He₄⁷⁺ as a centred triangle: a lower bound from the local energy of a combination of Slater functions

An electron moves around these fixed nuclei, with positions (x, y, z) in bohr:
  1: charge 2 at (0, 0, 0)
  2: charge 2 at (1, 0, 0)
  3: charge 2 at (−0.5, 0.87, 0)
  4: charge 2 at (−0.5, −0.87, 0)
E is the ground-state energy. In atomic units, without the constant repulsion between the nuclei, H = −∇²/2 + V, where V is the sum over the nuclei of −(charge)/(distance from the nucleus). Write Δ for ∇².
A variational calculation with many Gaussians gives E ≈ −7.983 (computed). The task is to prove a lower bound without a basis set.

Terms that are alike share a coefficient, and are written as sums:
  Σ is over all the nuclei
  Σ_A is over nucleus 1
  Σ_B is over nuclei 2, 3 and 4
  Σ_K is over the pairs (1, 2), (1, 3) and (1, 4), 1.0 apart
Inside a sum, a is the electron's distance from the first nucleus and b from the second. So |∇a| = 1 and Δa = 2/a, and c = ∇a·∇b is the cosine of the angle between the directions to the two nuclei. Also r² = x² + y² + z².

For a positive function P, which may have cusps but no kink across a surface, the local energy of φ = P is
  W = Hφ/φ = V − ΔP/(2P).
For any state ψ, integration by parts gives ⟨ψ|H − W|ψ⟩ = ∫|∇ψ − ψ∇φ/φ|²/2 ≥ 0, so E ≥ inf W (Barta's inequality). If P is a linear combination of fixed functions, W ≥ a given bound is one linear constraint on the coefficients for each point, so the best bound comes from linear programs, and needs no integrals. Only a few constraints are active. Adding a multiple of f to P changes W at the rate ((V − W)f − Δf/2)/P. The sum of these rates, weighted by the active constraints' Lagrange multipliers, is the rate at which the best bound starts to change, so it gives the coefficient's sign. The exception is an f that outgrows P far away, as a negative coefficient would then make P negative. Limits are for ε → 0⁺. Where W diverges, the constraint is that its leading coefficient is not negative, and the rates are those of that coefficient. The rates use the printed coefficients. Multipliers and optimized values are only computed. The multipliers add up to 1, apart from those where W diverges, and negligible ones are left out. “Proved” means that P > 0 and W ≥ the bound were verified for all configurations by interval arithmetic on boxes, with 1/r as a coordinate far away, and with each pole bounded through its coefficient. Proved bounds are rounded down, and the gaps and their percentages come from the bounds and E as printed.

Far away, W tends to −k²/2 if P falls off as exp(−kr), so the bound can only approach E if k ≤ √(−2E) ≈ 4.00. Start with equal orbitals on all the nuclei, P = Σ(exp(−3.7a)). At a nucleus, W has a pole with coefficient 3.7/P minus the charge. For one nucleus of each kind:
  nucleus 1: P ≈ 1.074, coefficient 1.445
  nucleus 2: P ≈ 1.028, coefficient 1.599
No pole is negative, and E ≥ −10.8 is proved, which leaves a gap of 2.8 to the computed E. W is lowest at (0.3, 0.6, 0), 0.67 from nucleus 1, which is constraint (1).

Each new term comes from a scan of simple ones, with exponents and constants sized from the variational calculation. Every candidate in turn is added, with all the coefficients roughly optimized, and is set aside if that fails or makes them very large. One of the rest is picked by how close its bound comes to the computed E, with a penalty for a long formula. The other candidates shown are sampled afterwards, favouring those that gain, but leaving out any that beat it or nearly tie. Pairs of the candidates shown are tried too, though some may be skipped. A pair is kept only if it looks clearly better than those tried that include the term picked and have no tiny coefficient. The search also tries dropping a term that it added earlier. These tries are reported only when they are adopted.

Round 1. About 50 candidates are tried for a term βf, including these:
  f = Σ_K((a + b) exp(−1.85a − 1.85b)), Δf = Σ_K((2/a − 3.7(a + b)/a + 2/b − 3.7(a + b)/b − 7.4(1 + c) + 6.845(1 + c)(a + b)) exp(−1.85a − 1.85b)). It outgrows P far away, so β ≥ 0.
  f = Σ_B(exp(−6a)), Δf = Σ_B((36 − 12/a) exp(−6a)).
  f = Σ_B(exp(−10a)), Δf = Σ_B((100 − 20/a) exp(−10a)).
  f = Σ_K(a² exp(−3.7b)), Δf = Σ_K((6 − 7.4a²/b + 13.69a² − 14.8ac) exp(−3.7b)). It outgrows P far away, so β ≥ 0.
  f = Σ_A(exp(−3.7a)/(0.5 + a)), Δf = Σ_A((−7.4/(a(0.5 + a)) + 13.69/(0.5 + a) − 2/(a(0.5 + a)²) + 7.4/(0.5 + a)² + 2/(0.5 + a)³) exp(−3.7a)).
  f = Σ_B(a² exp(−3.7a)), Δf = Σ_B((6 − 22.2a + 13.69a²) exp(−3.7a)). It outgrows P far away, so β ≥ 0.
With all the coefficients optimized again:
  f | rate at (1) | best β | bound
  Σ_K((a + b) exp(−1.85a − 1.85b)) | 4.5 | 2.7 | −9.25
  Σ_B(exp(−6a)) | −0.58 | −0.41 | −10.47
  Σ_B(exp(−10a)) | −0.071 | no gain (meaning under about 1% of what is left to gain)
  Σ_K(a² exp(−3.7b)) | −1.1 | no gain
  Σ_A(exp(−3.7a)/(0.5 + a)) | −0.86 | −0.21 | −10.50
  Σ_B(a² exp(−3.7a)) | 1.4 | 3.7 | −10.08
Keep Σ_K((a + b) exp(−1.85a − 1.85b)), so that P = Σ(exp(−3.7a)) + β Σ_K((a + b) exp(−1.85a − 1.85b)).
With β = 2.6, E ≥ −9.26 is proved, which leaves a gap of 1.3.
At the optimum, the active constraints are:
  (1) (0.5, 0, 0), 0.50 from nuclei 1 and 2: multiplier 0.77
  (2) (0.18, 0, 0), 0.18 from nucleus 1: multiplier 0.23

Round 2. About 50 candidates are tried for a term γf, including these:
  f = Σ_K(exp(−3.7a − 1.85b)), Δf = Σ_K((−7.4/a − 3.7/b + 3.4225(5 + 4c)) exp(−3.7a − 1.85b)).
  f = Σ_K((a − b) exp(−3.7a)), Δf = Σ_K((2/a − 7.4(a − b)/a − 2/b + 7.4(c − 1) + 13.69(a − b)) exp(−3.7a)).
  f = Σ_K(exp(−1.85a − 1.85b)), Δf = Σ_K((−3.7/a − 3.7/b + 6.845(1 + c)) exp(−1.85a − 1.85b)).
  f = Σ_A(a² exp(−10a)), Δf = Σ_A((6 − 60a + 100a²) exp(−10a)).
With all the coefficients optimized again:
  f | rates at (1), (2) | weighted sum | best γ | bound
  Σ_K(exp(−3.7a − 1.85b)) | 0.28, 1.0 | 0.45 | 3.8 | −8.66
  Σ_K((a − b) exp(−3.7a)) | 1.3, −5.6 | −0.29 | no gain
  Σ_K(exp(−1.85a − 1.85b)) | 0.66, 0.27 | 0.57 | 1.7 | −8.57
  Σ_A(a² exp(−10a)) | −0.0060, 0.053 | 0.0076 | no gain
Keep Σ_K(exp(−1.85a − 1.85b)), so that P = Σ(exp(−3.7a)) + β Σ_K((a + b) exp(−1.85a − 1.85b)) + γ Σ_K(exp(−1.85a − 1.85b)).
With γ = 1.6 and β = 1.6, E ≥ −8.58 is proved, which leaves a gap of 0.60.
At the optimum, the active constraints are:
  (1) (0, 0, 0.3), 0.30 from nucleus 1: multiplier 0.66
  (2) (0.18, 0.25, 0), 0.31 from nucleus 1: multiplier 0.34

Round 3. About 45 candidates are tried for a term δf, including these:
  f = Σ_B(exp(−3.7a)), Δf = Σ_B((13.69 − 7.4/a) exp(−3.7a)).
  f = Σ_K((a − b)² exp(−1.85a − 1.85b)), Δf = Σ_K((4(a − b)/a − 3.7(a − b)²/a − 4(a − b)/b − 3.7(a − b)²/b + 4(1 − c) + 6.845(1 + c)(a − b)²) exp(−1.85a − 1.85b)).
  f = Σ_K(exp(−0.74a − 2.96b)), Δf = Σ_K((−1.48/a − 5.92/b + 0.5476(17 + 8c)) exp(−0.74a − 2.96b)).
  f = Σ_K(exp(−1.85a − 3.7b)), Δf = Σ_K((−3.7/a − 7.4/b + 3.4225(5 + 4c)) exp(−1.85a − 3.7b)).
With all the coefficients optimized again:
  f | rates at (1), (2) | weighted sum | best δ | bound
  Σ_B(exp(−3.7a)) | −0.34, −0.41 | −0.36 | −0.68 | −8.32
  Σ_K((a − b)² exp(−1.85a − 1.85b)) | 0.37, 0.13 | 0.29 | 13 | −8.25
  Σ_K(exp(−0.74a − 2.96b)) | −0.31, −0.27 | −0.30 | −1.2 | −8.35
  Σ_K(exp(−1.85a − 3.7b)) | −0.13, −0.057 | −0.11 | −1.9 | −8.45
Keep Σ_K((a − b)² exp(−1.85a − 1.85b)), so that P = Σ(exp(−3.7a)) + β Σ_K((a + b) exp(−1.85a − 1.85b)) + γ Σ_K(exp(−1.85a − 1.85b)) + δ Σ_K((a − b)² exp(−1.85a − 1.85b)).
With δ = 13, γ = 25 and β = 16, E ≥ −8.25 is proved, which leaves a gap of 0.27.
At the optimum, the active constraints are:
  (1) (0, 0, 0.4), 0.40 from nucleus 1: multiplier 0.67
  (2) (0.4, 0, 0), 0.40 from nucleus 1: multiplier 0.26
  (3) (0.2, 0.4, 0), 0.45 from nucleus 1: multiplier 0.07
  (4) (1 + ε, 0, 0), on nucleus 2: the coefficient of 1/ε in W, multiplier 0.24

Round 4. So far k = 3.7. Try other values in P = Σ(exp(−ka)) + β Σ_K((a + b) exp(−0.5ka − 0.5kb)) + γ Σ_K(exp(−0.5ka − 0.5kb)) + δ Σ_K((a − b)² exp(−0.5ka − 0.5kb)), optimizing the coefficients for each:
  k = 2.8: set aside (meaning that the optimization failed, or made a coefficient far larger)
  k = 3.1: set aside
  k = 3.4: set aside
  k = 3.7: −8.247
  k = 3.9: −8.227
Keep k = 3.9, so that P = Σ(exp(−3.9a)) + β Σ_K((a + b) exp(−1.95a − 1.95b)) + γ Σ_K(exp(−1.95a − 1.95b)) + δ Σ_K((a − b)² exp(−1.95a − 1.95b)).
With δ = 12, γ = 21 and β = 22, E ≥ −8.23 is proved, which leaves a gap of 0.25.
At the optimum, the active constraints are:
  (1) (0, 0, 0.4), 0.40 from nucleus 1: multiplier 0.69
  (2) (0.4, 0, 0), 0.40 from nucleus 1: multiplier 0.31
  (3) (1 + ε, 0, 0), on nucleus 2: the coefficient of 1/ε in W, multiplier 0.21

Round 5. About 45 candidates are tried for a term ηf, including these:
  f = Σ_K(exp(−3.9b)/(0.5 + a)), Δf = Σ_K((−7.8/(b(0.5 + a)) + 15.21/(0.5 + a) − 2/(a(0.5 + a)²) + 7.8c/(0.5 + a)² + 2/(0.5 + a)³) exp(−3.9b)).
  f = Σ_K(exp(−1.95a − 3.9b)), Δf = Σ_K((−3.9/a − 7.8/b + 3.8025(5 + 4c)) exp(−1.95a − 3.9b)).
  f = Σ_A(a exp(−3.9a)), Δf = Σ_A((2/a − 15.6 + 15.21a) exp(−3.9a)).
  f = Σ_K((b² − a²) exp(−10b)), Δf = Σ_K((20a²/b − 60b − 100a² + 40ac + 100b²) exp(−10b)).
  f = exp(−3.9√(1 + r²)), Δf = (15.21r²/(1 + r²) + 3.9r²/((1 + r²)√(1 + r²)) − 11.7/√(1 + r²)) exp(−3.9√(1 + r²)).
With all the coefficients optimized again:
  f | rates at (1), (2), (3) | weighted sum | best η | bound
  Σ_K(exp(−3.9b)/(0.5 + a)) | −0.031, −0.000051, 0.13 | 0.0059 | 6.3 | −8.224
  Σ_K(exp(−1.95a − 3.9b)) | −0.0124, 0.0171, 0.0277 | 0.0026 | no gain
  Σ_A(a exp(−3.9a)) | 0.027, 0.017, −0.0042 | 0.023 | 4.0 | −8.183
  Σ_K((b² − a²) exp(−10b)) | −0.00015, 0.0026, −0.82 | −0.17 | −0.90 | −8.208
  exp(−3.9√(1 + r²)) | 0.0027, 0.0011, −0.00083 | 0.0020 | 76 | −8.107
Keep exp(−3.9√(1 + r²)), so that P = Σ(exp(−3.9a)) + β Σ_K((a + b) exp(−1.95a − 1.95b)) + γ Σ_K(exp(−1.95a − 1.95b)) + δ Σ_K((a − b)² exp(−1.95a − 1.95b)) + η exp(−3.9√(1 + r²)).
With η = 76, δ = 10, γ = 17.2 and β = 12.5, E ≥ −8.109 is proved, which leaves a gap of 0.13.
At the optimum, the active constraints are:
  (1) (0, 0, 0.24), 0.24 from nucleus 1: multiplier 0.32
  (2) (0.5, 0, 0), 0.50 from nuclei 1 and 2: multiplier 0.26
  (3) (0.4, 0.7, 0), 0.81 from nucleus 1: multiplier 0.23
  (4) (1.4, 0, 0), 0.40 from nucleus 2: multiplier 0.19

Round 6. About 45 candidates are tried for a term ζf, including these:
  f = z² exp(−6√(1 + r²)), Δf = (2 + 36r²z²/(1 + r²) + 6r²z²/((1 + r²)√(1 + r²)) − 42z²/√(1 + r²)) exp(−6√(1 + r²)).
  f = Σ_K(exp(−3.9a − 1.95b)), Δf = Σ_K((−7.8/a − 3.9/b + 3.8025(5 + 4c)) exp(−3.9a − 1.95b)).
  f = Σ_B(exp(−3.9a)/(2 + a)), Δf = Σ_B((−7.8/(a(2 + a)) + 15.21/(2 + a) − 2/(a(2 + a)²) + 7.8/(2 + a)² + 2/(2 + a)³) exp(−3.9a)).
  f = Σ_K(exp(−3.9b)/(2 + a)), Δf = Σ_K((−7.8/(b(2 + a)) + 15.21/(2 + a) − 2/(a(2 + a)²) + 7.8c/(2 + a)² + 2/(2 + a)³) exp(−3.9b)).
With all the coefficients optimized again:
  f | rates at (1), (2), (3), (4) | weighted sum | best ζ | bound
  z² exp(−6√(1 + r²)) | −0.000042, −0.00015, −0.00012, −0.000017 | −0.000083 | −170 | −8.094
  Σ_K(exp(−3.9a − 1.95b)) | 0.011, 0.022, −0.023, −0.011 | 0.0019 | 1.2 | −8.106
  Σ_B(exp(−3.9a)/(2 + a)) | −0.017, −0.029, −0.023, 0.051 | −0.0086 | −1.1 | −8.093
  Σ_K(exp(−3.9b)/(2 + a)) | −0.018, −0.0081, −0.019, 0.028 | −0.0069 | −2.0 | −8.081
Keep Σ_K(exp(−3.9b)/(2 + a)), so that P = Σ(exp(−3.9a)) + β Σ_K((a + b) exp(−1.95a − 1.95b)) + γ Σ_K(exp(−1.95a − 1.95b)) + δ Σ_K((a − b)² exp(−1.95a − 1.95b)) + η exp(−3.9√(1 + r²)) + ζ Σ_K(exp(−3.9b)/(2 + a)).
With ζ = −2, η = 36, δ = 3.4, γ = 7.1 and β = 4.89, E ≥ −8.083 is proved, which leaves a gap of 0.10.
At the optimum, the active constraints are:
  (1) (0, 0, 0.26), 0.26 from nucleus 1: multiplier 0.38
  (2) (0.5, 0.8, 0), 0.94 from nuclei 1 and 2: multiplier 0.38
  (3) (0.6, 0, 0), 0.40 from nucleus 2: multiplier 0.2
  (4) (1.15, 0, 0), 0.15 from nucleus 2: multiplier 0.04

Round 7. About 40 candidates are tried for a term κf, including these:
  f = Σ_A(a² exp(−10a)).
  f = Σ_K(a² exp(−3.9b)), Δf = Σ_K((6 − 7.8a²/b + 15.21a² − 15.6ac) exp(−3.9b)). It outgrows P far away, so κ ≥ 0.
  f = Σ_K(ab exp(−1.95a − 1.95b)), Δf = Σ_K((2a/b + 2b/a − 3.9a(2 + c) − 3.9b(2 + c) + 2c + 7.605ab(1 + c)) exp(−1.95a − 1.95b)). It outgrows P far away, so κ ≥ 0.
  f = Σ_K(ab exp(−5a − 5b)), Δf = Σ_K((2a/b + 2b/a − 10a(2 + c) − 10b(2 + c) + 2c + 50ab(1 + c)) exp(−5a − 5b)).
With all the coefficients optimized again:
  f | rates at (1), (2), (3), (4) | weighted sum | best κ | bound
  Σ_A(a² exp(−10a)) | 0.017, −0.0014, −0.0034, −0.00027 | 0.0052 | 4.2 | −8.060
  Σ_K(a² exp(−3.9b)) | −0.035, −0.089, −0.56, 5.7 | 0.069 | no gain
  Σ_K(ab exp(−1.95a − 1.95b)) | −0.0779, 0.108, −0.0116, −0.248 | −0.00080 | no gain
  Σ_K(ab exp(−5a − 5b)) | 0.00022, −0.0015, 0.0064, 0.00040 | 0.00081 | 24 | −8.074
Keep Σ_A(a² exp(−10a)), so that P = Σ(exp(−3.9a)) + β Σ_K((a + b) exp(−1.95a − 1.95b)) + γ Σ_K(exp(−1.95a − 1.95b)) + δ Σ_K((a − b)² exp(−1.95a − 1.95b)) + η exp(−3.9√(1 + r²)) + ζ Σ_K(exp(−3.9b)/(2 + a)) + κ Σ_A(a² exp(−10a)).
With κ = 4, ζ = −1.9, η = 30, δ = 2.7, γ = 6.34 and β = 4.7, E ≥ −8.062 is proved, which leaves a gap of 0.079.
At the optimum, the active constraints are:
  (1) (0.4, 0.7, 0), 0.81 from nucleus 1: multiplier 0.51
  (2) (0, 0, 0.3), 0.30 from nucleus 1: multiplier 0.23
  (3) (0.66, 0, 0), 0.34 from nucleus 2: multiplier 0.18
  (4) (0, 0, 0.12), 0.12 from nucleus 1: multiplier 0.06
  (5) (1.1, 0, 0), 0.10 from nucleus 2: multiplier 0.02

Round 8. About 40 candidates are tried for a term νf, including these:
  f = Σ_B(exp(−10a)).
  f = Σ_B(exp(−6a)).
  f = Σ_K(ab exp(−3a − 3b)), Δf = Σ_K((2a/b + 2b/a − 6a(2 + c) − 6b(2 + c) + 2c + 18ab(1 + c)) exp(−3a − 3b)).
  f = Σ_K((a² − b²) exp(−6a)), Δf = Σ_K((−36a + 12b²/a + 36a² − 36b² + 24bc) exp(−6a)).
  f = Σ_K(exp(−1.95a − 3.9b)).
One more from the sample is left out, because its weighted sum of rates is unreliable.
With all the coefficients optimized again:
  f | rates at (1), (2), (3), (4), (5) | weighted sum | best ν | bound
  Σ_B(exp(−10a)) | −0.0057, −0.00098, −0.31, −0.0012, 6.5 | 0.071 | no gain
  Σ_B(exp(−6a)) | −0.066, −0.024, −0.20, −0.032, 7.4 | 0.071 | no gain
  Σ_K(ab exp(−3a − 3b)) | 0.0058, 0.0024, 0.0075, −0.078, −0.078 | −0.0014 | no gain
  Σ_K((a² − b²) exp(−6a)) | 0.18, 0.30, 0.27, −4.4, 0.061 | −0.053 | −0.13 | −8.056
  Σ_K(exp(−1.95a − 3.9b)) | −0.045, −0.042, 0.24, −0.039, 0.31 | 0.014 | 0.93 | −8.048
Keep Σ_K(exp(−1.95a − 3.9b)), so that P = Σ(exp(−3.9a)) + β Σ_K((a + b) exp(−1.95a − 1.95b)) + γ Σ_K(exp(−1.95a − 1.95b)) + δ Σ_K((a − b)² exp(−1.95a − 1.95b)) + η exp(−3.9√(1 + r²)) + ζ Σ_K(exp(−3.9b)/(2 + a)) + κ Σ_A(a² exp(−10a)) + ν Σ_K(exp(−1.95a − 3.9b)).
With ν = 0.9, κ = 3.6, ζ = −2.26, η = 23, δ = 1.5, γ = 3.7 and β = 3.33, E ≥ −8.05 is proved, which leaves a gap of 0.067.

In all, P = Σ(exp(−3.9a)) + 3.33 Σ_K((a + b) exp(−1.95a − 1.95b)) + 3.7 Σ_K(exp(−1.95a − 1.95b)) + 1.5 Σ_K((a − b)² exp(−1.95a − 1.95b)) + 23 exp(−3.9√(1 + r²)) − 2.26 Σ_K(exp(−3.9b)/(2 + a)) + 3.6 Σ_A(a² exp(−10a)) + 0.9 Σ_K(exp(−1.95a − 3.9b))
gives E ≥ −8.05. The gap is 0.84% of the binding energy, −E.